Exactly solvable pieces for the spin-1 Heisenberg model on the pendant-spin pyrochlore lattice, J = (1/3, 1)

Spins 1 sit on the infinite pyrochlore lattice with one extra site hanging from every site. Its 3D cell has eight sites (A1 to A4, B1 to B4), and A2(0,−1,0) is A2 shifted by (0,−1,0) cells. Each cell's 16 bonds form two symmetry classes:
class 1, J₁ = 1/3: A1–A2, A1–A2(0,−1,0), A1–A3, A1–A3(−1,0,0), A1–A4, A1–A4(0,0,1), A2–A3, A2–A3(−1,1,0), A2–A4, A2–A4(0,1,1), A3–A4, A3–A4(1,0,1) (making a connected net)
class 2, J₂ = 1: A1–B3, A2–B2, A3–B4, A4–B1 (to the pendant sites, making dimers)
H = Σ J Sᵢ·Sⱼ counts each bond once, with ħ = 1. Bound the ground-state energy per site, e.

Decimal bounds are rounded outwards (lower ones down, upper ones up). Gaps and percentages come from the printed numbers.

Let cₖ be the mean of ⟨S·S⟩ over class k. The classes have 3/2 and 1/2 bonds per site, so e = (1/2)c₁ + (1/2)c₂. An operator inequality on a small piece, averaged over its symmetry copies, constrains c₁ and c₂ in any state. Minimizing e under such constraints gives a lower bound. A piece's sites are numbered as listed, and a sum of spins shares its letter with its quantum number.

Single bonds allow −2 ≤ c₁, c₂ ≤ 1, so e ≥ −2, with the optimum c = (−2, −2).

Stars.
(a) On the two-arm star {A1, A2, B3}, K = S₂+S₃ and T = S₁+K give S₁·K = (1/2)T(T+1) − (1/2)K(K+1) − 1, with minimum −3 at (K, T) = (2, 1) (next −2 at (1, 0), then −1 at (1, 1) and (2, 2)). Its bonds 1–2 (class 1) and 1–3 (class 2) give c₁ + c₂ ≥ −3, which the last optimum's −4 violates.
By (a), e = (1/2)(c₁ + c₂) ≥ −3/2, now at c = (−1, −2).

Simplices.
(b) On the tetrahedron {A1, A2, A3, A4}, T = S₁+S₂+S₃+S₄ gives S₁·S₂ + S₁·S₃ + S₁·S₄ + S₂·S₃ + S₂·S₄ + S₃·S₄ = (1/2)T(T+1) − 4, with minimum −4 at T = 0 (next −3 at 1, then −1 at 2). Its six bonds of class 1 give 6c₁ ≥ −4, which the last optimum's −6 violates.
By c₂ ≥ −2 and (b), e = (1/2)c₂ + (1/12)(6c₁) ≥ −1 − 1/3 = −4/3, now at c = (−2/3, −2).

Complete multipartite pieces.
(c) On the square {A1, A2, A3, A4} (opposite corners first), K = S₁+S₂, L = S₃+S₄ and T = K+L give K·L = (1/2)T(T+1) − (1/2)L(L+1) − (1/2)K(K+1), with minimum −6 at (K, L, T) = (2, 2, 0) (next −5 at (2, 2, 1)). Its four bonds of class 1 give 4c₁ ≥ −6, which the last optimum's −8/3 satisfies.
They gain nothing, as c = (−2/3, −2) still satisfies the one inequality kept for these pieces.

Pieces with weighted inner bonds.
(d) On the 5-site piece {A1, B3, A2, A3, A4}, K = S₃+S₄+S₅, L = S₂+K and T = S₁+L give 2S₁·L + S₃·S₄ + S₃·S₅ + S₄·S₅ = T(T+1) − L(L+1) + (1/2)K(K+1) − 5, with minimum −8 at (K, L, T) = (1, 2, 1) and (2, 3, 2) (next −7 at (0, 1, 0) and (3, 4, 3)). Its bonds 1–3, 1–4, 1–5, 3–4, 3–5, 4–5 (class 1) and 1–2 (class 2), counted with their weights, give 9c₁ + 2c₂ ≥ −8, which the last optimum's −10 violates.
By c₂ ≥ −2 and (d), e = (7/18)c₂ + (1/18)(9c₁ + 2c₂) ≥ −7/9 − 4/9 = −11/9, now at c = (−4/9, −2).

Trial states give upper bounds.
Put A3, A4, B2 and B3 down and A1, A2, B1 and B4 up in every cell. Then 8 of 12 and 4 of 4 bonds are antiparallel, so c = (−1/3, −1) and e ≤ −2/3 < −0.6666.
Or isolate the bonds {A1, B3}, {A2, B2}, {A3, B4} and {A4, B1}, repeated in every cell. Rotation-averaged ground states make all other bonds vanish. So e ≤ (−4 × 2)/8 = −1.

Each row keeps the pieces above it, except in the last column. Gaps run from the exact fractions above to the −1 of the product of pieces, relative to its magnitude.
pieces added | inequalities kept for these pieces (the strongest for each left side) | e ≥ | gap | e ≥ from these and single bonds
single bonds | 4 | −2.0000 | 100% | −2.0000
stars | 5 | −1.5000 | 50% | −1.5000
simplices | 1 | −1.3334 | 33% | −1.3334
complete multipartite pieces | 1 | −1.3334 | 33% | −1.7500
pieces with weighted inner bonds | 20 | −1.2223 | 22% | −1.2223
The last column also rests on:
  for complete multipartite pieces, e = (1/2)c₂ + (1/8)(4c₁) ≥ −1 − 3/4 = −7/4
Of the inequalities kept in all rows together, 23 aren't printed above, as no bound in the table needs them.

So −1.2223 ≤ e ≤ −1.0000. The product of pieces, with c = (0, −2), leaves slack 0 in c₂ ≥ −2 and 4 in (d). Multiplied by 7/18 and 1/18, that is 0% and 100% of the gap of 2/9. With e ≤ −1, the inequalities above force −0.572 ≤ c₁ ≤ 0.000; c₂ ≤ −1.428. Separable pairs have c₂ ≥ −1, so there are entangled bonds in class 2.